The Jordan–Wigner solution of the XY model on a hexagon

Each site has a spin ½ with Pauli matrices X, Y, Z, and a string is a product of these. Enclose the lowest eigenvalue E₀ of
  (a) H = −X₁X₂ − X₂X₃ − X₃X₄ − X₄X₅ − X₅X₆ − X₁X₆ + Y₁Y₂ + Y₂Y₃ + Y₃Y₄ + Y₄Y₅ + Y₅Y₆ + Y₁Y₆
  (b) H = −X₁X₂ − X₂X₃ − X₃X₄ − X₄X₅ − X₅X₆ − X₁X₆ − 2Y₁Y₂ − 2Y₂Y₃ − 2Y₃Y₄ − 2Y₄Y₅ − 2Y₅Y₆ − 2Y₁Y₆
  (c) H = X₁X₂ − X₂X₃ + X₃X₄ − X₄X₅ + X₅X₆ − X₁X₆ + Y₁Y₂ − 3Y₂Y₃ + Y₃Y₄ − 3Y₄Y₅ + Y₅Y₆ − 3Y₁Y₆

(a) Let aⱼ = Z₁⋯Zⱼ₋₁Xⱼ and bⱼ = Z₁⋯Zⱼ₋₁Yⱼ, which all anticommute and square to 1. The parity Π = Z₁Z₂Z₃Z₄Z₅Z₆ commutes with H. Then X₁X₂ = ia₂b₁, X₂X₃ = ia₃b₂, X₃X₄ = ia₄b₃, X₄X₅ = ia₅b₄, X₅X₆ = ia₆b₅, X₁X₆ = −ia₁b₆Π, Y₁Y₂ = ia₁b₂, Y₂Y₃ = ia₂b₃, Y₃Y₄ = ia₃b₄, Y₄Y₅ = ia₄b₅, Y₅Y₆ = ia₅b₆, Y₁Y₆ = −ia₆b₁Π. So H = Σ Mⱼₖ iaⱼbₖ in each sector. Rotating the a's and the b's separately makes M diagonal, so the levels are Σ ±ε over its singular values ε. The level −Σε has Π = sign det M, and each change of a sign flips Π.

For Π = 1, M = [[0, 1, 0, 0, 0, 1], [−1, 0, 1, 0, 0, 0], [0, −1, 0, 1, 0, 0], [0, 0, −1, 0, 1, 0], [0, 0, 0, −1, 0, 1], [−1, 0, 0, 0, −1, 0]] and MMᵀ = [[2, 0, −1, 0, 1, 0], [0, 2, 0, −1, 0, 1], [−1, 0, 2, 0, −1, 0], [0, −1, 0, 2, 0, −1], [1, 0, −1, 0, 2, 0], [0, 1, 0, −1, 0, 2]], with characteristic polynomial x⁶ − 12x⁵ + 54x⁴ − 116x³ + 129x² − 72x + 16 = (x − 4)²(x − 1)⁴. Its roots x = ε² give
  ε² = 4, so ε = 2, twice
  ε² = 1, so ε = 1, four times
As det M = 4, no mode need be excited. The lowest level is −1 − 1 − 1 − 1 − 2 − 2 = −8.

For Π = −1, M = [[0, 1, 0, 0, 0, −1], [−1, 0, 1, 0, 0, 0], [0, −1, 0, 1, 0, 0], [0, 0, −1, 0, 1, 0], [0, 0, 0, −1, 0, 1], [1, 0, 0, 0, −1, 0]] and MMᵀ = [[2, 0, −1, 0, −1, 0], [0, 2, 0, −1, 0, −1], [−1, 0, 2, 0, −1, 0], [0, −1, 0, 2, 0, −1], [−1, 0, −1, 0, 2, 0], [0, −1, 0, −1, 0, 2]], with characteristic polynomial x⁶ − 12x⁵ + 54x⁴ − 108x³ + 81x² = x²(x − 3)⁴. Its roots x = ε² give
  ε² = 3, so ε = √3, four times
  ε² = 0, so ε = 0, twice
As det M = 0, a zero mode fixes the parity at no cost. The lowest level is −√3 − √3 − √3 − √3 = −4√3 ≈ −6.9282.

So E₀ = −8, and the ground state has Π = 1. The term-by-term bound, −12, is 50% too low.

(b) For Π = 1, M = [[0, −2, 0, 0, 0, 1], [−1, 0, −2, 0, 0, 0], [0, −1, 0, −2, 0, 0], [0, 0, −1, 0, −2, 0], [0, 0, 0, −1, 0, −2], [2, 0, 0, 0, −1, 0]] and MMᵀ = [[5, 0, 2, 0, −2, 0], [0, 5, 0, 2, 0, −2], [2, 0, 5, 0, 2, 0], [0, 2, 0, 5, 0, 2], [−2, 0, 2, 0, 5, 0], [0, −2, 0, 2, 0, 5]], with characteristic polynomial x⁶ − 30x⁵ + 351x⁴ − 1988x³ + 5439x² − 6174x + 2401 = (x − 7)⁴(x − 1)². Its roots x = ε² give
  ε² = 7, so ε = √7, four times
  ε² = 1, so ε = 1, twice
As det M = 49, no mode need be excited. The lowest level is −1 − 1 − √7 − √7 − √7 − √7 = −2 − 4√7 ≈ −12.5830.

For Π = −1, M = [[0, −2, 0, 0, 0, −1], [−1, 0, −2, 0, 0, 0], [0, −1, 0, −2, 0, 0], [0, 0, −1, 0, −2, 0], [0, 0, 0, −1, 0, −2], [−2, 0, 0, 0, −1, 0]] and MMᵀ = [[5, 0, 2, 0, 2, 0], [0, 5, 0, 2, 0, 2], [2, 0, 5, 0, 2, 0], [0, 2, 0, 5, 0, 2], [2, 0, 2, 0, 5, 0], [0, 2, 0, 2, 0, 5]], with characteristic polynomial x⁶ − 30x⁵ + 351x⁴ − 2052x³ + 6399x² − 10206x + 6561 = (x − 9)²(x − 3)⁴. Its roots x = ε² give
  ε² = 9, so ε = 3, twice
  ε² = 3, so ε = √3, four times
As det M = −81, no mode need be excited. The lowest level is −√3 − √3 − √3 − √3 − 3 − 3 = −6 − 4√3 ≈ −12.9282.

So E₀ = −6 − 4√3 ≈ −12.9282, and the ground state has Π = −1. The term-by-term bound, −18, is 39% too low.

(c) For Π = 1, M = [[0, 1, 0, 0, 0, 1], [1, 0, −3, 0, 0, 0], [0, −1, 0, 1, 0, 0], [0, 0, 1, 0, −3, 0], [0, 0, 0, −1, 0, 1], [3, 0, 0, 0, 1, 0]] and MMᵀ = [[2, 0, −1, 0, 1, 0], [0, 10, 0, −3, 0, 3], [−1, 0, 2, 0, −1, 0], [0, −3, 0, 10, 0, −3], [1, 0, −1, 0, 2, 0], [0, 3, 0, −3, 0, 10]], with characteristic polynomial x⁶ − 36x⁵ + 462x⁴ − 2696x³ + 7281x² − 8148x + 3136 = (x − 16)(x − 7)²(x − 4)(x − 1)². Its roots x = ε² give
  ε² = 16, so ε = 4
  ε² = 7, so ε = √7, twice
  ε² = 4, so ε = 2
  ε² = 1, so ε = 1, twice
As det M = −56, the lowest mode must be excited. The lowest level is −1 − 2 − √7 − √7 − 4 + 1 = −6 − 2√7 ≈ −11.2915.

For Π = −1, M = [[0, 1, 0, 0, 0, −1], [1, 0, −3, 0, 0, 0], [0, −1, 0, 1, 0, 0], [0, 0, 1, 0, −3, 0], [0, 0, 0, −1, 0, 1], [−3, 0, 0, 0, 1, 0]] and MMᵀ = [[2, 0, −1, 0, −1, 0], [0, 10, 0, −3, 0, −3], [−1, 0, 2, 0, −1, 0], [0, −3, 0, 10, 0, −3], [−1, 0, −1, 0, 2, 0], [0, −3, 0, −3, 0, 10]], with characteristic polynomial x⁶ − 36x⁵ + 462x⁴ − 2584x³ + 6513x² − 6084x = x(x − 13)²(x − 4)(x − 3)². Its roots x = ε² give
  ε² = 13, so ε = √13, twice
  ε² = 4, so ε = 2
  ε² = 3, so ε = √3, twice
  ε² = 0, so ε = 0
As det M = 0, a zero mode fixes the parity at no cost. The lowest level is −√3 − √3 − 2 − √13 − √13 = −2 − 2√3 − 2√13 ≈ −12.6752.

So E₀ = −2 − 2√3 − 2√13 ≈ −12.6752, and the ground state has Π = −1. The term-by-term bound, −18, is 42% too low.